The anatomy of a DQG certificate for benzonitrile (C₇H₅N), (8e, 8o)

The model geometry is planar C2v, with these bond lengths in Å: C1–N 1.15; C1–C2 1.41; C2–C3, C2–C7 1.40; C3–C4, C6–C7 1.38; C4–C5, C5–C6 1.39; C3–H1, C7–H5 1.08; C4–H2, C6–H4 1.08; C5–H3 1.08. Angles: N–C1–C2 180°, C7–C2–C3 120°, C4–C3–C2 120°, H1–C3–C2 120°, H2–C4–C3 120°. H is the Coulomb Hamiltonian of 8 electrons in the 8 natural orbitals of a ¹A₁ CASSCF/6-31G solution, with 23 inner orbitals (15 a₁, 8 b₂) kept full. This finite model is defined by its integrals in double precision, and its lower bounds say nothing about the continuum.

Orbitals (C2v labels; main atomic weights):
1 (b₁): π(C–C); C3/C7 2p 31%, C4/C6 2p 27%, C2 2p 21%
2 (b₁): π(C1–N); C1 2p 40%, N 2p 39%
3 (a₂): π(C3–C4, C6–C7); C3/C7 2p 51%, C4/C6 2p 49%
4 (b₁): π(C–C); C2 2p 28%, C5 2p 28%, C3/C7 2p 16%
5 (b₁): π*(C–N, C–C); C5 2p 28%, C2 2p 23%, C3/C7 2p 21%
6 (a₂): π*(C3–C4, C6–C7); C4/C6 2p 51%, C3/C7 2p 49%
7 (b₁): π*(C1–N); C1 2p 39%, N 2p 31%
8 (b₁): π*(C–C); C3/C7 2p 30%, C4/C6 2p 26%, C2 2p 21%

The determinant Φ with occupations |22220000⟩ lies at −322.3099 hartree. E is H's lowest singlet eigenvalue, in millihartree (mEh) from there, and −E will be called the correlation energy. Which spin and symmetry blocks of the D, Q and G conditions carry the lower bound, and which squares hold its slack?

Energy bounds are rounded outwards (lower ones down, upper ones up). The gaps and percentages that follow come from the printed numbers, except the channels' shares in Φ and Ψ, which are rounded to add up to 100%.

⟨H⟩ is linear in the one- and two-electron density matrices (the moments), so its minimum under conditions that every state obeys is a lower bound, here certified in interval arithmetic. The minimizing moments are called the optimum. With annihilators a, occupations n = a†a and their total N, ⟨B†B⟩ ≥ 0 for any linear combination B of monomials aa (D), a†a† (Q) or a†a (G). For aaa (T1) or a†aa (T2), the three-electron terms cancel in ⟨B†B + BB†⟩ ≥ 0. T2′ is ⟨B†B + CC†⟩ ≥ 0, where C is of type a†aa and B adds single annihilators to it. The moments are spin-invariant, and obey the sum rules ⟨X(N − 8)⟩ = ⟨XS_z⟩ = 0 for X = 1 or a†a. So the 8 electrons form 10 singlet and 18 triplet pairs, as do the 8 holes. The singlet operators are P(p,q) = (a_p↑a_q↓ + a_q↑a_p↓)/√2, P(p,p) = a_p↑a_p↓ and C(p,q) = (a†_p↑a_q↑ + a†_p↓a_q↓)/√2, and the triplets are represented by R(p,q) = a_p↑a_q↑ and M(p,q) = a†_p↑a_q↓. Each condition thus splits into a singlet and a triplet channel, which are matrices with a row for each operator.

Full CI (924 ¹A₁ functions) gives a state Ψ with the leading weights |22220000⟩ 0.849, |22111100⟩ 0.028, |22020200⟩ 0.021, |22202000⟩ 0.020, |21211010⟩ 0.010, |12211001⟩ 0.010 and occupations 1.959, 1.938, 1.897, 1.887, 0.118, 0.103, 0.060, 0.037. Ψ proves E ≤ −107.809 and is numerically exact, so a lower bound's gap to that is its own slack. DQG gives E ≥ −123.68 in 0.3 s, a gap of 15.871 mEh, or 15% of the correlation energy.

The multipliers found write H − L = Σ w B†B, with L the bound and w ≥ 0 in mEh, up to the sum rules and the spin average. So in Φ the squares add up to −L = 123.68 mEh. These are the largest, with the leading terms of each normalized B (all such details are uncertified).
block | terms of B that annihilate Φ | its other terms | w | ⟨B†B⟩ in Φ | product
G triplet A₁ | 0.65 M(1,8) + 0.47 M(3,6) − 0.28 M(4,5) + … | −0.17 M(6,3) + 0.15 M(5,4) − 0.07 M(8,1) − 0.05 M(7,4) − 0.04 M(7,2) + … | 342 | 0.062 | 21.2
G singlet A₁ | 0.40 C(5,8) − 0.40 C(1,4) − 0.32 C(3,6) + … | −0.09 C(6,3) − 0.08 C(5,4) − 0.07 C(5,2) − 0.07 C(2,2) + 0.07 C(1,1) + … | 553 | 0.029 | 16.0
G triplet A₁ | 0.75 M(2,7) − 0.33 M(2,8) − 0.30 M(1,7) + … | −0.12 M(7,2) − 0.07 M(5,2) + 0.05 M(5,4) + 0.05 M(7,4) + 0.04 M(8,2) + … | 474 | 0.029 | 13.7
G singlet B₂ | 0.43 C(6,8) + 0.43 C(1,3) − 0.42 C(3,5) + … | 0.11 C(6,4) − 0.11 C(5,3) + 0.03 C(7,3) + 0.02 C(6,2) + … | 476 | 0.025 | 11.9
That is 51% of the sum.

In Ψ they add up to the gap, and the bound would be exact if every B annihilated Ψ. These are the largest there.
block | terms of B that annihilate Φ | its other terms | w | ⟨B†B⟩ in Ψ | product
G singlet A₁ | 0.40 C(5,8) − 0.40 C(1,4) − 0.32 C(3,6) + … | −0.09 C(6,3) − 0.08 C(5,4) − 0.07 C(5,2) − 0.07 C(2,2) + 0.07 C(1,1) + … | 553 | 0.0023 | 1.27
G singlet B₂ | 0.43 C(6,8) + 0.43 C(1,3) − 0.42 C(3,5) + … | 0.11 C(6,4) − 0.11 C(5,3) + 0.03 C(7,3) + 0.02 C(6,2) + … | 476 | 0.0022 | 1.05
G triplet B₂ | 0.68 M(3,8) + 0.63 M(1,6) + 0.24 M(3,7) + … | −0.09 M(6,1) − 0.08 M(8,3) − 0.05 M(7,3) − 0.05 M(6,2) − 0.02 M(5,3) | 265 | 0.0037 | 0.981
G triplet B₂ | 0.63 M(1,3) − 0.58 M(6,8) + 0.31 M(3,1) + … | none above 0.01 | 128 | 0.0067 | 0.858
That is 26% of the sum.

Each channel's share of those two sums, over all its squares before rounding, and the bound without it:
channel | rows | in Φ | in Ψ | E ≥ without it | factor on the gap
D singlet | 36 | 16% | 14% | −128.8 | ×1.32
D triplet | 28 | < 1% | 4% | −123.80 | ×1.01
Q singlet | 36 | 12% | 8% | −127.06 | ×1.21
Q triplet | 28 | < 1% | 3% | −123.76 | ×1.01
G singlet | 64 | 36% | 30% | −471 | ×22.9
G triplet | 64 | 36% | 41% | −138.0 | ×1.90

Without the G singlet, the optimum violates G, for example on orbitals 1 [π(C–C)], 2 [π(C1–N)] and 4 [π(C–C)]. Take B₁ = a†₄↑a₂↑, B₂ = a†₁↑a₂↑ and B₃ = a†₁↓a₂↓.
rounded mean of | Ψ | optimum
B₁†B₁ = n₂↑(1−n₄↑) = n₂↑ − n₂↑n₄↑ | 0.054 | 0.211
B₂†B₂ = (1−n₁↑)n₂↑ = n₂↑ − n₁↑n₂↑ | 0.020 | 0.085
B₃†B₃ = (1−n₁↓)n₂↓ = n₂↓ − n₁↓n₂↓ | 0.020 | 0.085
B₁†B₂ = −n₂↑a†₁↑a₄↑ | 0.000 | −0.159
B₁†B₃ = a†₂↑a₄↑a†₁↓a₂↓ = a†₁↓a†₂↑a₄↑a₂↓ | 0.003 | −0.127
B₂†B₃ = a†₂↑a₁↑a†₁↓a₂↓ = −a†₁↓a†₂↑a₂↓a₁↑ | 0.002 | −0.069
For B = B₁ + B₂ + B₃, the last column gives ⟨B†B⟩ = 0.211 + 0.085 + 0.085 − 2×0.159 − 2×0.127 − 2×0.069 = −0.329, against 0.104 in Ψ.

Without the G triplet, the optimum violates G, for example on orbitals 3 [π(C3–C4, C6–C7)], 4 [π(C–C)], 5 [π*(C–N, C–C)] and 6 [π*(C3–C4, C6–C7)]. Take B₁ = a†₆↑a₃↓, B₂ = a†₅↑a₄↓ and B₃ = a†₃↑a₆↓.
rounded mean of | Ψ | optimum
B₁†B₁ = n₃↓(1−n₆↑) = n₃↓ − n₃↓n₆↑ | 0.936 | 0.934
B₂†B₂ = n₄↓(1−n₅↑) = n₄↓ − n₄↓n₅↑ | 0.924 | 0.919
B₃†B₃ = (1−n₃↑)n₆↓ = n₆↓ − n₃↑n₆↓ | 0.039 | 0.052
B₁†B₂ = a†₃↓a₆↑a†₅↑a₄↓ = −a†₃↓a†₅↑a₆↑a₄↓ | −0.033 | −0.015
B₁†B₃ = a†₃↓a₆↑a†₃↑a₆↓ = −a†₃↑a†₃↓a₆↓a₆↑ | 0.148 | 0.189
B₂†B₃ = a†₄↓a₅↑a†₃↑a₆↓ = −a†₃↑a†₄↓a₆↓a₅↑ | −0.092 | −0.139
For B = B₁ − B₂ − 5B₃, the last column gives ⟨B†B⟩ = 0.934 + 0.919 + 25×0.052 + 2×0.015 − 10×0.189 − 10×0.139 = −0.097, against 0.501 in Ψ.

Without the D singlet, the optimum violates D, for example on orbitals 4 [π(C–C)], 5 [π*(C–N, C–C)] and 6 [π*(C3–C4, C6–C7)]. Take B₁ = a₄↓a₄↑, B₂ = a₅↓a₅↑ and B₃ = a₆↓a₆↑.
rounded mean of | Ψ | optimum
B₁†B₁ = n₄↑n₄↓ | 0.9139 | 0.9212
B₂†B₂ = n₅↑n₅↓ | 0.0283 | 0.0294
B₃†B₃ = n₆↑n₆↓ | 0.0272 | 0.0286
B₁†B₂ = a†₄↑a†₄↓a₅↓a₅↑ | −0.1415 | −0.1532
B₁†B₃ = a†₄↑a†₄↓a₆↓a₆↑ | −0.0253 | −0.0609
B₂†B₃ = a†₅↑a†₅↓a₆↓a₆↑ | 0.0099 | −0.0070
For B = B₁ + 4B₂ + 2B₃, the last column gives ⟨B†B⟩ = 0.9212 + 16×0.0294 + 4×0.0286 − 8×0.1532 − 4×0.0609 − 16×0.0070 = −0.0752, against 0.4007 in Ψ.

Without the Q singlet, the optimum violates Q, for example on orbitals 3 [π(C3–C4, C6–C7)], 4 [π(C–C)] and 5 [π*(C–N, C–C)]. Take B₁ = a†₅↑a†₅↓, B₂ = a†₃↑a†₃↓ and B₃ = a†₄↑a†₄↓.
rounded mean of | Ψ | optimum
B₁†B₁ = (1−n₅↑)(1−n₅↓) = 1 − n₅↑ − n₅↓ + n₅↑n₅↓ | 0.910 | 0.912
B₂†B₂ = (1−n₃↑)(1−n₃↓) = 1 − n₃↑ − n₃↓ + n₃↑n₃↓ | 0.027 | 0.029
B₃†B₃ = (1−n₄↑)(1−n₄↓) = 1 − n₄↑ − n₄↓ + n₄↑n₄↓ | 0.027 | 0.026
B₁†B₂ = a₅↓a₅↑a†₃↑a†₃↓ = a†₃↑a†₃↓a₅↓a₅↑ | −0.031 | −0.076
B₁†B₃ = a₅↓a₅↑a†₄↑a†₄↓ = a†₄↑a†₄↓a₅↓a₅↑ | −0.141 | −0.150
B₂†B₃ = a₃↓a₃↑a†₄↑a†₄↓ = a†₄↑a†₄↓a₃↓a₃↑ | 0.010 | −0.006
For B = B₁ + 2B₂ + 4B₃, the last column gives ⟨B†B⟩ = 0.912 + 4×0.029 + 16×0.026 − 4×0.076 − 8×0.150 − 16×0.006 = −0.156, against 0.358 in Ψ.

Dropping a single symmetry block of G gives these lower bounds, and factors on the gap.
symmetry | rows | singlet | triplet
A₁ | 40 | −355 (×15.6) | −137.2 (×1.85)
B₂ | 24 | −172.3 (×4.06) | −126.36 (×1.17)

Adding three-index channels to DQG, one at a time:
added | rows | E ≥ | gap closed | seconds
T1 doublet | 168 | −112.24 | 72% | 0.6
T1 quartet | 56 | −120.59 | 19% | 0.3
T2′ doublet | 520 | −108.488 | 96% | 3.7
T2′ quartet | 224 | −114.43 | 58% | 0.6
all four | 968 | −108.487 | 96% | 4.9